Adsorbed layer on the stuffed kagome lattice, with a hard core, V₃, V₃′, ε_A and ε_B

The infinite stuffed kagome lattice consists of the integer points (x, y), of type A where x and y are both even and B elsewhere, with metric R² = x² + xy + y². Each site has an occupation n = 0 or 1, and H = Σ V nᵢnⱼ, counting each pair once, with couplings labelled by symmetry class. No two particles may form a pair of class 1, 1′, 2 or 2′. A particle also costs ε_A on type A and ε_B on type B. The particles model adatoms on the top (A) and bridge (B) sites of a close-packed layer, ignoring any lower symmetry of the substrate.

class | R² | example | pairs per site
1 | 1 | (0,0) to (1,0), A–B | 3/2
1′ | 1 | (1,0) to (0,1), B–B | 3/2
2 | 3 | (0,0) to (1,1), A–B | 3/2
2′ | 3 | (−1,0) to (0,1), B–B | 3/2
3 | 4 | (0,1) to (2,1), B–B, ends share no class-1 neighbours | 3/2
3′ | 4 | (0,0) to (2,0), A–A | 3/4

Bound the least energy per site E₀ at each coverage θ from 0 to close packing, for (V₃, V₃′, ε_A, ε_B) = (5, 1, 0, 5), (3, 1, 0, 1), (5, 2, 0, 3), (20, 6, 0, 3), (4, 4, 0, 1) and (10, 9, 8, 0).

With spatial averages θ = ⟨n⟩ and P = ⟨nᵢnⱼ⟩, the energy per site is E = (3/2)V₃P₃ + (3/4)V₃′P₃′ + (1/4)ε_A θ_A + (3/4)ε_B θ_B. An inequality that holds in every state of a small cluster can be averaged over all the cluster's symmetry images. That makes it a linear constraint on these moments in any configuration, periodic or not. Below, a, b, c, … are the values on a cluster's sites, in order, and brackets give the classes of their pairs. Coexisting domains of two structures attain the chord between their points (θ, E). Kanamori's method proves a chord to be E₀ by writing E minus the chord as a sum of nonnegative terms. Overall θ = (θ_A + 3θ_B)/4.

For (5, 1, 0, 5), E = (15/4)θ_B + (15/2)P₃ + (3/4)P₃′. A search of periodic cells suggests these structures, with moments (θ_A, θ_B, P₃, P₃′):
I: the empty lattice; (0, 0, 0, 0); θ = 0, E = 0
II: particles only at (0,0), with periods (2,2), (−2,4) (12-site √3×√3 cell); (1/3, 0, 0, 0); θ = 1/12, E = 0
III: particles only at (0,0), (0,2), with periods (2,2), (−2,4) (12-site √3×√3 cell); (2/3, 0, 0, 1/3); θ = 1/6, E = 1/4
IV: particles on type A and vacancies on type B; (1, 0, 0, 1); θ = 1/4, E = 3/4

Chord I–II is exact, as E = (15/4)θ_B + (15/2)P₃ + (3/4)P₃′ ≥ 0.
On the equilateral triangle a (0,0), b (2,0), c (0,2) [types AAA; all pairs in class 3′], the integer N = a+b+c has ⟨N⟩ = 3θ_A and ⟨N²⟩ = 3θ_A + 6P₃′, so (N−1)(N−2) ≥ 0 gives L₁ = 1 − 3θ_A + 3P₃′ ≥ 0.
Chord II–III is exact, as E − (3θ − 1/4) = (1/4)L₁ + (3/2)θ_B + (15/2)P₃ ≥ 0.
On the straight row a (0,0), b (1,0), c (2,0) [types ABA; ab, bc excluded; ac in class 3′], (a+b+c−1)(a+b+c−2) ≥ 0 gives L₂ = 1 − 2θ_A − θ_B + P₃′ ≥ 0.
Chord III–IV is exact, as E − (6θ − 3/4) = (3/4)L₂ + (15/2)P₃ ≥ 0.
On the rhombus a (0,0), b (1,0), c (0,1), d (1,1) [types ABBB; all pairs excluded], only one particle fits, so L₃ = 1 − θ_A − 3θ_B ≥ 0.
Also 1/4 − θ = (1/4)L₃, so IV is close-packed.

So at chemical potential μ the ground state has θ = 1/12 for 0 < μ < 3 and θ = 1/6 for 3 < μ < 6. A linear program at fixed θ also bounds E₀, starting from the range that the one-site moments leave each term alone (Fréchet's inequalities). The table gives its bound at the θ of II, III and IV as larger clusters are admitted, and the worst gap there, relative to |E| = 3/4 of IV.

θ | 1/12 | 1/6 | 1/4 | gap
each term alone (Fréchet) | 0 | 5/24 | 5/8 | 17%
plus L on ≤ 3 sites | 0 | 1/4 | 3/4 | 0
plus L on ≤ 4 sites | 0 | 1/4 | 3/4 | 0

For (3, 1, 0, 1), E = (3/4)θ_B + (9/2)P₃ + (3/4)P₃′. The candidates are:
I: θ = 0, E = 0
II: θ = 1/12, E = 0
V: particles only where 3x + y ≡ 0 mod 8 (16-site cell); (1/4, 1/12, 0, 0); θ = 1/8, E = 1/16
VI: particles only where 2x − y ≡ 0 mod 7 (28-site √7×√7 cell); (1/7, 1/7, 0, 0); θ = 1/7, E = 3/28
IV: θ = 1/4, E = 3/4

Chord I–II is exact, as E = (3/4)θ_B + (9/2)P₃ + (3/4)P₃′ ≥ 0.
On a (0,0), b (1,0), c (2,0), d (0,1), e (1,1), f (0,2) [types ABABBA; ab, ad, ae, bc, bd, be, bf, cd, ce, de, df, ef excluded; ac, af, cf in 3′], N = a+b+c+d+e+f has ⟨N⟩ = 3θ_A + 3θ_B and ⟨N²⟩ = 3θ_A + 3θ_B + 6P₃′, so (N−1)(N−2) ≥ 0 gives L₄ = 1 − 3θ_A − 3θ_B + 3P₃′ ≥ 0.
Chord II–V is exact, as E − ((3/2)θ − 1/8) = (1/8)L₄ + (9/2)P₃ + (3/8)P₃′ ≥ 0.
On a (1,−1), b (2,−1), c (0,0), d (1,0), e (2,0), f (3,0), g (0,1), k (1,1), l (0,2), m (1,2) [types BBABABBBAB], add these lines, whose means follow the arrows:
  −l − 2(c + e) → −5θ_A
  −b − 2(a + d + g + k) → −9θ_B
  2ak + bg → 3P₃
  2(ce + cl) + el → 5P₃′
  al − fl → 0, in a further class 4, with R² = 7
  af − bm → 0, in a further class 4′, with R² = 7
Over 34 allowed states the least sum is −2, so L₅ = 2 − 5θ_A − 9θ_B + 3P₃ + 5P₃′ ≥ 0.
Chord V–VI is exact, as E − ((5/2)θ − 1/4) = (1/8)L₅ + (33/8)P₃ + (1/8)P₃′ ≥ 0.
On the centred hexagon a (1,0), b (2,0), c (0,1), d (1,1), e (2,1), f (0,2), g (1,2) [types BABBBAB; ab, ac, ad, ae, af, bc, bd, be, bg, cd, cf, cg, de, df, dg, ef, eg, fg excluded; ag, ce in 3; bf in 3′], N = a+b+c+d+e+f+g has ⟨N⟩ = 2θ_A + 5θ_B and ⟨N²⟩ = 2θ_A + 5θ_B + 4P₃ + 2P₃′, so (N−1)(N−2) ≥ 0 gives L₆ = 1 − 2θ_A − 5θ_B + 2P₃ + P₃′ ≥ 0.
Chord VI–IV is exact, as E − (6θ − 3/4) = (3/4)L₆ + 3P₃ ≥ 0.
So θ = 1/12 for 0 < μ < 3/2, θ = 1/8 for 3/2 < μ < 5/2 and θ = 1/7 for 5/2 < μ < 6. At θ = 1/4 the linear program's bound, with Fréchet's inequalities always kept, drops from 3/4 to 5/12 without L₆. No other single L matters there.

For (5, 2, 0, 3), E = (9/4)θ_B + (15/2)P₃ + (3/2)P₃′. The candidates are:
I: θ = 0, E = 0
II: θ = 1/12, E = 0
V: θ = 1/8, E = 3/16
VII: particles only at (0,0), (5,1), (0,2), with periods (2,2), (−4,6) (20-site cell); (2/5, 1/15, 0, 2/15); θ = 3/20, E = 7/20
III: θ = 1/6, E = 1/2
IV: θ = 1/4, E = 3/2

Chord I–II is exact, as E = (9/4)θ_B + (15/2)P₃ + (3/2)P₃′ ≥ 0.
Chord II–V is exact, as E − ((9/2)θ − 3/8) = (3/8)L₄ + (15/2)P₃ + (3/8)P₃′ ≥ 0.
On a (0,−1), b (1,−1), c (2,−1), d (−1,0), e (0,0), f (1,0), g (2,0), k (−1,1), l (0,1), m (1,1), o (−1,2), p (0,2) [types BBBBABABBBBA], add:
  −3(g + p) − 4e → −10θ_A
  −(b + k) − 2(c + o) − 4(f + l + m) → −18θ_B
  2(cl + fo) + bm + km → 6P₃
  3(eg + ep + gp) → 9P₃′
  cp + go − (ag + dp) → 0, in class 4
  ao + cd − (bo + ck) → 0, in class 4′
Over 52 allowed states the least sum is −4, so L₇ = 4 − 10θ_A − 18θ_B + 6P₃ + 9P₃′ ≥ 0.
Chord V–VII is exact, as E − ((13/2)θ − 5/8) = (1/8)L₄ + (1/8)L₇ + (27/4)P₃ ≥ 0.
Chord VII–III is exact, as E − (9θ − 1) = (1/4)L₄ + (3/4)L₆ + 6P₃ ≥ 0.
Chord III–IV is exact, as E − (12θ − 3/2) = (3/16)L₂ + (21/16)L₆ + (39/8)P₃ ≥ 0.
So θ = 1/12 for 0 < μ < 9/2, θ = 1/8 for 9/2 < μ < 13/2, θ = 3/20 for 13/2 < μ < 9 and θ = 1/6 for 9 < μ < 12. At θ = 1/4 the linear program's bound drops from 3/2 to 45/44 without L₆. No other single L matters there.

For (20, 6, 0, 3), E = (9/4)θ_B + 30P₃ + (9/2)P₃′. The candidates are:
I: θ = 0, E = 0
II: θ = 1/12, E = 0
V: θ = 1/8, E = 3/16
VI: θ = 1/7, E = 9/28
VIII: particles only at (3,−1), (0,0), (6,1), (1,2), (3,2), (−2,3), (1,5), with periods (4,4), (−4,8) (48-site 2√3×2√3 cell); (1/12, 1/6, 0, 0); θ = 7/48, E = 3/8
IV: θ = 1/4, E = 9/2

Chord I–II is exact, as E = (9/4)θ_B + 30P₃ + (9/2)P₃′ ≥ 0.
Chord II–V is exact, as E − ((9/2)θ − 3/8) = (3/8)L₄ + 30P₃ + (27/8)P₃′ ≥ 0.
Chord V–VI is exact, as E − ((15/2)θ − 3/4) = (3/16)L₇ + (231/8)P₃ + (45/16)P₃′ ≥ 0.
Chord VI–VIII is exact, as E − (18θ − 9/4) = (9/4)L₆ + (51/2)P₃ + (9/4)P₃′ ≥ 0.
On a (1,−2), b (2,−2), c (−1,−1), d (0,−1), e (1,−1), f (2,−1), g (3,−1), k (−1,0), l (0,0), m (1,0), o (2,0), p (−2,1), r (−1,1), s (0,1), t (1,1), u (2,1), v (−1,2), w (0,2) [types BABBBBBBABABBBBBBA], add:
  −(b + w) − 2o − 8l → −12θ_A
  −2(c + g + p + u) − 4(a + d + f + k + r + t + v) − 6(e + m + s) → −54θ_B
  4(am + et + fs + mv) + 2(ak + ce + cr + df + dp + eg + kv + ps + rt + su) → 36P₃
  bl + lw → 2P₃′
  bs + ew − (bt + fw) → 0, in class 4
  2(ag + eu + gs + uv) − 2(cm + cs + ep + mp) → 0, in class 4′
Over 292 allowed states the least sum is −10, so L₈ = 5 − 6θ_A − 27θ_B + 18P₃ + P₃′ ≥ 0.
Chord VIII–IV is exact, as E − ((198/5)θ − 27/5) = (171/40)L₆ + (9/40)L₈ + (87/5)P₃ ≥ 0.
So θ = 1/12 for 0 < μ < 9/2, θ = 1/8 for 9/2 < μ < 15/2, θ = 1/7 for 15/2 < μ < 18 and θ = 7/48 for 18 < μ < 198/5.

For (4, 4, 0, 1), E = (3/4)θ_B + 6P₃ + 3P₃′. The candidates are:
I: θ = 0, E = 0
II: θ = 1/12, E = 0
V: θ = 1/8, E = 1/16
VI: θ = 1/7, E = 3/28
VIII: θ = 7/48, E = 1/8
IX: particles only where 3x + y ≡ 1 mod 6 (12-site cell); (0, 2/9, 1/18, 0); θ = 1/6, E = 1/2
X: particles only at (0,1), with periods (2,0), (0,2) (4-site cell); (0, 1/3, 1/3, 0); θ = 1/4, E = 9/4

Chord I–II is exact, as E = (3/4)θ_B + 6P₃ + 3P₃′ ≥ 0.
Chord II–V is exact, as E − ((3/2)θ − 1/8) = (1/8)L₄ + 6P₃ + (21/8)P₃′ ≥ 0.
Chord V–VI is exact, as E − ((5/2)θ − 1/4) = (1/16)L₇ + (45/8)P₃ + (39/16)P₃′ ≥ 0.
Chord VI–VIII is exact, as E − (6θ − 3/4) = (3/4)L₆ + (9/2)P₃ + (9/4)P₃′ ≥ 0.
Chord VIII–IX is exact, as E − (18θ − 5/2) = (15/8)L₆ + (1/8)L₈ + P₃′ ≥ 0.
Chord IX–X is exact, as E − (21θ − 3) = 3L₆ + (3/4)θ_A ≥ 0.
So θ = 1/12 for 0 < μ < 3/2, θ = 1/8 for 3/2 < μ < 5/2, θ = 1/7 for 5/2 < μ < 6, θ = 7/48 for 6 < μ < 18 and θ = 1/6 for 18 < μ < 21. At θ = 1/4 the linear program's bound drops from 9/4 to 81/44 without L₆. No other single L matters there.

For (10, 9, 8, 0), E = 2θ_A + 15P₃ + (27/4)P₃′. The candidates are:
I: θ = 0, E = 0
XI: particles only at (0,−1), (3,−1), (0,1), (3,2), (0,3), with periods (6,0), (0,6) (36-site 3×3 cell); (0, 5/27, 0, 0); θ = 5/36, E = 0
VIII: θ = 7/48, E = 1/6
IX: θ = 1/6, E = 5/6
X: θ = 1/4, E = 5

Chord I–XI is exact, as E = 2θ_A + 15P₃ + (27/4)P₃′ ≥ 0.
Chord XI–VIII is exact, as E − (24θ − 10/3) = (2/3)L₈ + 3P₃ + (73/12)P₃′ ≥ 0.
Chord VIII–IX is exact, as E − (32θ − 9/2) = (3/4)L₆ + (3/4)L₈ + (21/4)P₃′ ≥ 0.
On (0,0), (2,0) [types AA; in class 3′], L₉ = ⟨b(1−a)⟩ = θ_A − P₃′ ≥ 0.
Chord IX–X is exact, as E − (50θ − 15/2) = (15/2)L₆ + (3/4)L₉ + (15/4)θ_A ≥ 0.
So θ = 5/36 for 0 < μ < 24, θ = 7/48 for 24 < μ < 32 and θ = 1/6 for 32 < μ < 50. At θ = 1/4 the linear program's bound drops from 5 to 95/22 without L₆. No other single L matters there.

The searches whose results were kept took 0.4 s, with candidate clusters and inequalities already listed.